Rydberg blockade on an 8-site fragment of the face-centred cubic lattice, at detuning Δ = 1

Among 8 atoms, the blockaded pairs are 1–3, 1–4, 1–5, 1–6, 1–7, 2–4, 2–6, 3–7, 4–6, 4–7, 4–8, 5–6, 6–7, 7–8. No such pair may be doubly excited. In units of half the Rabi frequency, H = −Σ σˣᵢ − Δk on the allowed configurations, where k counts excited atoms and Δ = 1. Bound the lowest energy E₀.

Bounds, including those on Hψ/ψ, ⟨k⟩ and the cliques' levels, are rounded outwards (lower ones down, upper ones up). Widths come from the printed bounds.

Keeping the blockade only inside the cliques {1,5,6}, {2}, {3}, {4,7,8} enlarges the space, which can only lower the energy. Each clique is then a superatom whose drive grows as √size, with lowest level −(1 + √(1 + 4×3))/2 > −2.303 and −(1 + √(1 + 4×1))/2 > −1.619, so E₀ ≥ −2×2.303 − 2×1.619 = −7.844.

Off-diagonal elements are ≤ 0, so E₀ ≥ min Hψ/ψ for any ψ > 0 (Barta). The N(k) configurations with k excitations leave at most F(k) atoms free to be excited. Take ψ = 1ᵏ. Then Hψ/ψ (last column) is lowest for an excited set that leaves the most free:
k | N | such a set | its free atoms | F | −k − k − F ≥
0 | 1 | {} | {1…8} | 8 | −8
1 | 8 | {2} | {1,3,5,7,8} | 5 | −7
2 | 14 | {2,5} | {3,7,8} | 3 | −7
3 | 8 | {2,3,5} | {8} | 1 | −7
4 | 1 | {2,3,5,8} | {} | 0 | −8
So this ψ gives E₀ ≥ −8.00. From above, ψ = 1.3ᵏ weights the rows by N×1.69ᵏ ≈ 1, 13.5, 40.0, 38.6, 8.16. The unrounded weights give ⟨k⟩ ≥ 2.389, so E₀ ≤ −(1 + 2/1.3)⟨k⟩ ≤ −6.06.

Now let ψ be any function of k. Barta gives E₀ ≥ −7.14 if every ratio r(k) = ψ(k+1)/ψ(k) has F(k)r(k) ≤ 7.14 − k − k/r(k−1). Rounding each down:
  r(0) = 7.14/8 → 0.892
  r(1) = (7.14 − 1 − 1/0.892)/5 → 1.003
  r(2) = (7.14 − 2 − 2/1.003)/3 → 1.048
  r(3) = (7.14 − 3 − 3/1.048)/1 → 1.277
and finally 7.14 − 4 − 4/1.277 ≈ 0.0077 ≥ 0. This is a tridiagonal eigenproblem with squared off-diagonals (k+1)F(k) = 8, 10, 9, 4. Rayleigh's upper bound replaces F(k) by its mean (k+1)N(k+1)/N(k), giving 8, 2²×14/8 ≈ 7.00, 3²×8/14 ≈ 5.14, 4²×1/8 ≈ 2.00.

Or each excited atom brings its own factor:
atoms | neighbours | factor | true occupation ≈
2, 3, 5, 8 | 2: {4,6} | 1.34 | 0.65
1, 4, 6, 7 | 1: {3…7} | 0.4 | 0.02
Of the 32 configurations, none is worse than the first of these three:
  {3,4,5} excited, none free: −3 − 2/1.34 − 1/0.4 ≥ −6.993
  {2,3,5,8} excited, none free: −4 − 4/1.34 ≥ −6.986
  none excited, all free: −4×0.4 − 4×1.34 ≥ −6.960
So E₀ ≥ −6.993, against −8.00 with one factor.

Barta's and Rayleigh's bounds, each optimized separately, with parameters counted after symmetry and widths relative to the 2.63028 that driving provably gains below −4:
  ψ(k), from the two tridiagonal eigenvalues (4 parameters): [−7.1375, −6.1452], 38%
  a factor per excited atom (2 parameters): [−6.9786, −6.6231], 14%
  × a function of k (5 parameters): [−6.6834, −6.6275], 2.1%
  × a factor per free atom (6 parameters): [−6.6473, −6.6301], 0.65%
  × second-neighbour pair factors (8 parameters): [−6.63029, −6.63028], <0.001%
  eigenvector (all 32 configurations): [−6.63029, −6.63028]

Elsewhere ψ(k) gives [−1.73, −1.63] at Δ = −4, [−5.04, −4.27] at Δ = 0, [−9.99, −9.10] at Δ = 2 and [−80.21, −80.10] at Δ = 20. For large Δ the ends approach −4Δ − 4/Δ and −4Δ − 2.00/Δ.